Cutting a cuboctahedron into fragments: lower bounds in the attractive Hubbard model

The 12 sites have one orbital each, and the 24 bonds are 1–2–3, 4–5, 6–7, 8–9–10, 11–12, 1–3, 1–4, 1–5, 2–6, 2–8, 3–9, 3–10, 4–6, 4–7, 5–10, 5–12, 6–8, 7–11, 7–12, 8–11, 9–11 and 10–12. The Hamiltonian is H = −t Σ hᵢⱼ + U Σ nᵢ↑nᵢ↓, where hᵢⱼ = Σσ (c†ᵢσ cⱼσ + h.c.) hops along a bond. Here t = 1 and U = −4, so energies are in units of t.

We bound E₀, the lowest energy of this finite lattice model with 11 electrons, using interacting pieces of at most five sites.

Bounds are rounded outwards (lower ones down, upper ones up, after a tiny safety margin that can shift even round values). Gaps and percentages come from the printed numbers.

From above, the best determinant found gives −30.831 and a Lanczos vector of spin 1/2 over 731,808 determinants gives E₀ ≤ −32.538, with a hopping energy of −17.9. For a lower bound, put xᵢ = nᵢ − 1 and qᵢ = xᵢ²/2. Since Σxᵢ = −1, the on-site terms equal −4Σqᵢ + 2, and any multiple μ(Σxᵢ + 1) can be subtracted. If H is cut into pieces, E₀ is at least the sum of their lowest eigenvalues, each taken over all electron numbers N and spins S (Anderson's bound).

Start with the triangles and squares. Each term is shared equally among those of the 14 pieces that contain it. Here μ = 0, which leaves a constant of 2. Like pieces share a row.

piece | how many | N, S | energy ≥
−(1/2)(h₁₂ + h₁₃ + h₂₃) − (q₁ + q₂ + q₃) | 8 | 2, 0 | −2.915
−(1/2)(h₁₂ + h₁₄ + h₂₆ + h₄₆) − (q₁ + q₂ + q₄ + q₆) | 6 | 4, 0 | −3.415

So E₀ ≥ 2 − 8×2.915 − 6×3.415 = −41.810. The pieces' ground states disagree: ⟨h₁₂⟩ is 0.93 in {1, 2, 4, 6} but 1.28 in {1, 2, 3} (the symmetry-averaged trial state has 0.75), and ⟨q₁⟩ is 0.333 in {1, 2, 3} but 0.387 in {1, 3, 5, 10} (the trial state has 0.346). Moving a little of a term to the piece where it contributes the higher energy raises the sum.

The next table tunes the shares, then adds a free-electron piece that spans the whole graph (its minimum is −Σ|one-electron levels|), and then lets overlapping pieces trade terms Sᵢ·Sⱼ, xᵢxⱼ and longer hops that cancel in the sum. Each entry has its own tuned μ.

pieces | how many | sites in each | equal | tuned | free piece | trades | gap/hopping energy | seconds
bonds | 24 | 2 | −56.36 | −56.36 | −40.80 | −40.80 | 46% | 0.1
stars (a site and its neighbours) | 12 | 5 | −39.34 | −36.80 | −36.56 | −36.06 | 20% | 0.8
connected triples | 56 | 3 | −46.78 | −40.54 | −38.61 | −38.61 | 34% | 0.5
triangles and squares | 14 | 3–4 | −41.66 | −38.83 | −38.15 | −37.35 | 27% | 0.7
connected sets of four | 126 | 4 | −44.52 | −38.80 | −37.73 | −36.98 | 25% | 2.3
fused triangles and squares (joined in pairs where they share a bond) | 24 | 5 | −38.39 | −37.02 | −36.73 | −36.07 | 20% | 1.0

For the stars, the three steps remove 37%, 4% and 7% of the equal shares' gap.

Here is a whole certificate on the stars, with the shares from the column “trades” rounded. Here μ = 0.27, which leaves a constant of 1.73. Copies are images under the symmetries of H. A piece's slack is its mean in the symmetry-averaged trial state less its bound.

piece | copies | N, S | energy ≥ | slack
−0.31(h₁₂ + h₁₃ + h₁₄ + h₁₅) − 0.17(h₂₃ + h₄₅) − 0.07(h₂₄ + h₂₅ + h₃₄ + h₃₅) − 3.32q₁ − 0.17(q₂ + q₃ + q₄ + q₅) − 0.24x₁ − 0.08(x₂ + x₃ + x₄ + x₅) + 0.01(x₁x₂ + x₁x₃ + x₁x₄ + x₁x₅) − 0.02(x₂x₃ + x₄x₅) + 0.28(S₁·S₂ + S₁·S₃ + S₁·S₄ + S₁·S₅) − 0.56(S₂·S₃ + S₄·S₅) | 12 | 4, 0 | −2.735 | 0.255
−0.21(h₁₂ + h₁₃ + h₁₄ + h₁₅ + h₂₃ + h₂₆ + h₂₈ + h₃₉ + h₃,₁₀ + h₄₅ + h₄₆ + h₄₇ + h₅,₁₀ + h₅,₁₂ + h₆₇ + h₆₈ + h₇,₁₁ + h₇,₁₂ + h₈₉ + h₈,₁₁ + h₉,₁₀ + h₉,₁₁ + h₁₀,₁₂ + h₁₁,₁₂) + 0.14(h₁₆ + h₁,₁₀ + h₂₄ + h₂₉ + h₃₅ + h₃₈ + h₄,₁₂ + h₅₇ + h₆,₁₁ + h₇₈ + h₉,₁₂ + h₁₀,₁₁) + 0.07(h₁₇ + h₁₈ + h₁₉ + h₁,₁₂ + h₂₅ + h₂₇ + h₂,₁₀ + h₂,₁₁ + h₃₄ + h₃₆ + h₃,₁₁ + h₃,₁₂ + h₄₈ + h₄,₁₀ + h₄,₁₁ + h₅₆ + h₅₉ + h₅,₁₁ + h₆₉ + h₆,₁₂ + h₇₉ + h₇,₁₀ + h₈,₁₀ + h₈,₁₂) + 0.29(x₁ + x₂ + x₃ + x₄ + x₅ + x₆ + x₇ + x₈ + x₉ + x₁₀ + x₁₁ + x₁₂) | 1 | free | −5.101 | 0.593

So E₀ ≥ 1.73 − 12×2.735 − 5.101 = −36.191. The slacks of all copies add up to 3.653, which is this certificate's gap, and 84% of that lies in the piece on {1, 2, 3, 4, 5} and its images. The best entry in the table of all the cuts gives −36.06 ≤ E₀ ≤ −32.538.